The order of the low levels of LiHeH⁴⁺ (line, R = 0.8 bohr)

Two electrons move in the continuum around fixed nuclei: Li, H and He lie on a line in that order, with spacing R, where R = 0.8. In atomic units Ĥ = h₁ + h₂ + 1/r₁₂, with h = −∇²/2 − 3/r_Li − 1/r_H − 2/r_He. Energies omit the nuclear repulsion, 2/0.8 + 3/0.8 + 6/1.6 = 10. The point group is C∞v, of whose rotations about the z axis only multiples of 45° are used to sort the states. Levels are numbered 1¹Σ⁺, 2¹Σ⁺, … in each sector. How much of their order can be proved?

Bounds are rounded outwards (lower ones down, upper ones up). Gaps come from the printed numbers.

The states of h below −0.91 are counted by the eigenvalues above 1 of its Birman–Schwinger kernel. Expanding that in 1950 Sturmians, with a bound on the rest, shows that eigenvalue number 30 is at most 0.975, so there are only 29: 9×σ + 6×π + 3×δ + φ. Gaussian orbitals |i⟩ approximate those, and 4×σ + 2×π more allow for correlation. Bounds on their residuals prove h ≥ Σ eᵢ|i⟩⟨i| − 0.91(1 − P), where P projects on all 37. These are the main ones used below, with their radius about the centre of charge, their mean inverse distance from each kind of centre (which shows where they sit) and their e:

orbital | √⟨r²⟩ | ⟨1/r_Li⟩ | ⟨1/r_H⟩ | ⟨1/r_He⟩ | e
1σ | 0.788 | 2.83 | 1.46 | 0.73 | −7.140
2σ | 1.01 | 1.03 | 1.43 | 1.98 | −5.129
1π | 1.34 | 0.90 | 0.93 | 0.72 | −3.106
3σ | 1.41 | 0.99 | 1.23 | 1.12 | −2.857
4σ | 1.8 | 0.88 | 0.67 | 0.61 | −2.515
5σ | 2.3 | 0.56 | 0.59 | 0.66 | −2.025

Without repulsion a configuration has its bare energy, the sum of its e. A state with an electron outside P is only known to lie above −7.140 − 0.91 = −8.050, a ceiling on every bound from these orbitals. Bazley's projection restores part of the repulsion: by Cauchy–Schwarz, 1/r₁₂ is at least the operator that is (Q r₁₂ Q)⁻¹ on a set Q of configurations and 0 elsewhere, so that replacement lowers every level. Here Q holds all 1369 products, and the true Ĥ in the same space gives upper bounds (37 s). Each gap is relative to the level's distance below the one-electron ion at −7.138.

level | leading configuration (uncertified) | its bare energy | lower | upper | gap
1¹Σ⁺ | (1σ)² 93% | −7.140 − 7.140 = −14.280 | −12.779 | −12.671 | 2.0%
1³Σ⁺ | 1σ 2σ 99% | −7.140 − 5.129 = −12.269 | −11.534 | −11.521 | 0.30%
2¹Σ⁺ | 1σ 2σ 91% | −7.140 − 5.129 = −12.269 | −11.267 | −11.193 | 1.8%
1³Π | 1σ 1π 97% | −7.140 − 3.106 = −10.246 | −9.497 | −9.479 | 0.77%
1¹Π | 1σ 1π 93% | −7.140 − 3.106 = −10.246 | −9.418 | −9.377 | 1.8%
2³Σ⁺ | 1σ 3σ 94% | −7.140 − 2.857 = −9.997 | −9.248 | −9.222 | 1.2%
3¹Σ⁺ | (2σ)² 49% | −5.129 − 5.129 = −10.258 | −9.168 | −9.089 | 4.0%
4¹Σ⁺ | 1σ 4σ 35% | −7.140 − 2.515 = −9.655 | −9.089 | −9.036 | 2.8%
3³Σ⁺ | 1σ 4σ 95% | −7.140 − 2.515 = −9.655 | −9.032 | −9.015 | 0.91%
5¹Σ⁺ | 1σ 4σ 53% | −7.140 − 2.515 = −9.655 | −8.935 | −8.856 | 4.6%
4³Σ⁺ | 1σ 5σ 94% | −7.140 − 2.025 = −9.165 | −8.682 | −8.668 | 0.92%

The same calculation puts every other level at −8.655 or above, so exactly 5·1 + 1·2 + 4·3 + 1·6 = 25 states lie lower, counting each level's spin and spatial degeneracy. The proved order is 1¹Σ⁺ < 1³Σ⁺ < 2¹Σ⁺ < 1³Π < 1¹Π < 2³Σ⁺ < {3¹Σ⁺, 4¹Σ⁺} < 3³Σ⁺ < 5¹Σ⁺ < 4³Σ⁺, with overlapping enclosures in braces.

Separate Temple–Lehmann bounds with correlated Gaussians narrow 1¹Σ⁺ to [−12.6786820, −12.6786303], 1³Σ⁺ to [−11.5219731, −11.5219182] and 1³Π to [−9.481958, −9.481407].

Where one configuration makes up at least half of both a triplet and a singlet of the same symmetry, the best of these enclosures test Hund's rule. The means are those of the pure configuration in each spin:

configuration | levels | ⟨r₁₂⟩ | ⟨1/r₁₂⟩ | singlet − triplet | lower level
1σ 2σ | 1³Σ⁺, 2¹Σ⁺ | 1.49, 1.27 | 0.762, 1.10 | [0.2549182, 0.3289731] | triplet
1σ 1π | 1³Π, 1¹Π | 1.46, 1.34 | 0.806, 0.966 | [0.063407, 0.104958] | triplet
1σ 4σ | 3³Σ⁺, 5¹Σ⁺ | 1.75, 1.72 | 0.664, 0.799 | [0.080, 0.176] | triplet